Degenerate orbitals and ferromagnetism on a graph of six sites and seven bonds

N electrons have the one-particle Hamiltonian T for each spin, and a repulsion U > 0 on every site. Find the lowest eigenvalue E₀ and all ground states for
  (a) T = (−c₁†c₂ + c₁†c₃ − c₂†c₃ − c₃†c₅ + c₃†c₆ + c₄†c₅ − c₅†c₆ + h.c.) + c₃†c₃ + c₅†c₅; N = 3
  (b) T = (2c₁†c₂ + 4c₁†c₃ + 2c₂†c₃ + 2c₃†c₅ + 2c₃†c₆ + 2c₄†c₅ + c₅†c₆ + h.c.) + 3c₁†c₁ + 7c₃†c₃ + 4c₅†c₅; N = 3
  (c) T = (2c₁†c₂ + 2c₁†c₃ + c₂†c₃ + 4c₃†c₅ + 2c₃†c₆ + c₄†c₅ + 2c₅†c₆ + h.c.) + 3c₁†c₁ + 4c₃†c₃ + 4c₅†c₅; N = 3
  (d) T = (2c₁†c₂ + c₁†c₃ + 2c₂†c₃ − 2c₃†c₅ + 4c₃†c₆ + 2c₄†c₅ − 2c₅†c₆ + h.c.) + 3c₂†c₂ + 4c₃†c₃ + 4c₅†c₅ + 3c₆†c₆; N = 3

(a) With b = c₁ − c₂ + c₃, c₄ + c₅, c₃ − c₅ + c₆, Σ b†b has T's hoppings and the diagonal (1, 1, 2, 1, 2, 1). So T = Σ b†b − Σ c†c, and as the squares and the repulsion are nonnegative, E₀ ≥ −N = −3. Equality requires that no site is doubly occupied, and that all electrons are in orbitals that every b annihilates. These are spanned by
  φ₁ = (1, 1, 0, 0, 0, 0)
  φ₂ = (−1, 0, 1, −1, 1, 0)
  φ₃ = (1, 0, −1, 0, 0, 1)
Filling each with spin up reaches the bound. Sites 2, 5 and 6 belong to one orbital each, so in a ground state each orbital has just one electron. Where two orbitals overlap, avoiding double occupancy then makes their spins symmetric (Mielke and Tasaki). Some of the overlaps link φ₁ and φ₂ at site 1; φ₁ and φ₃ at site 1, so the ground states are one multiplet of spin 3/2, at E₀ = −3.

(b) With b = 2c₁ + c₂ + 2c₃, c₄ + 2c₅, 2c₃ + c₅ + c₆, Σ b†b has T's hoppings and the diagonal (4, 1, 8, 1, 5, 1). So T = Σ b†b − Σ c†c, and E₀ ≥ −N = −3. The null orbitals are
  φ₁ = (−1, 2, 0, 0, 0, 0)
  φ₂ = (1, 0, −1, −4, 2, 0)
  φ₃ = (1, 0, −1, 0, 0, 2)
Sites 2, 5 and 6 belong to one orbital each. Some of the overlaps link φ₁ and φ₂ at site 1; φ₁ and φ₃ at site 1, so the ground states are one multiplet of spin 3/2, at E₀ = −3.

(c) With b = 2c₁ + c₂ + c₃, c₄ + c₅, 2c₃ + 2c₅ + c₆, Σ b†b has T's hoppings and the diagonal (4, 1, 5, 1, 5, 1). So T = Σ b†b − Σ c†c, and E₀ ≥ −N = −3. The null orbitals are
  φ₁ = (−1, 2, 0, 0, 0, 0)
  φ₂ = (1, 0, −2, −2, 2, 0)
  φ₃ = (1, 0, −2, 0, 0, 4)
Sites 2, 5 and 6 belong to one orbital each. Some of the overlaps link φ₁ and φ₂ at site 1; φ₁ and φ₃ at site 1, so the ground states are one multiplet of spin 3/2, at E₀ = −3.

(d) With b = c₁ + 2c₂ + c₃, c₄ + 2c₅, 2c₃ − c₅ + 2c₆, Σ b†b has T's hoppings and the diagonal (1, 4, 5, 1, 5, 4). So T = Σ b†b − Σ c†c, and E₀ ≥ −N = −3. The null orbitals are
  φ₁ = (−2, 1, 0, 0, 0, 0)
  φ₂ = (−1, 0, 1, −4, 2, 0)
  φ₃ = (1, 0, −1, 0, 0, 1)
Sites 2, 5 and 6 belong to one orbital each. Some of the overlaps link φ₁ and φ₂ at site 1; φ₁ and φ₃ at site 1, so the ground states are one multiplet of spin 3/2, at E₀ = −3.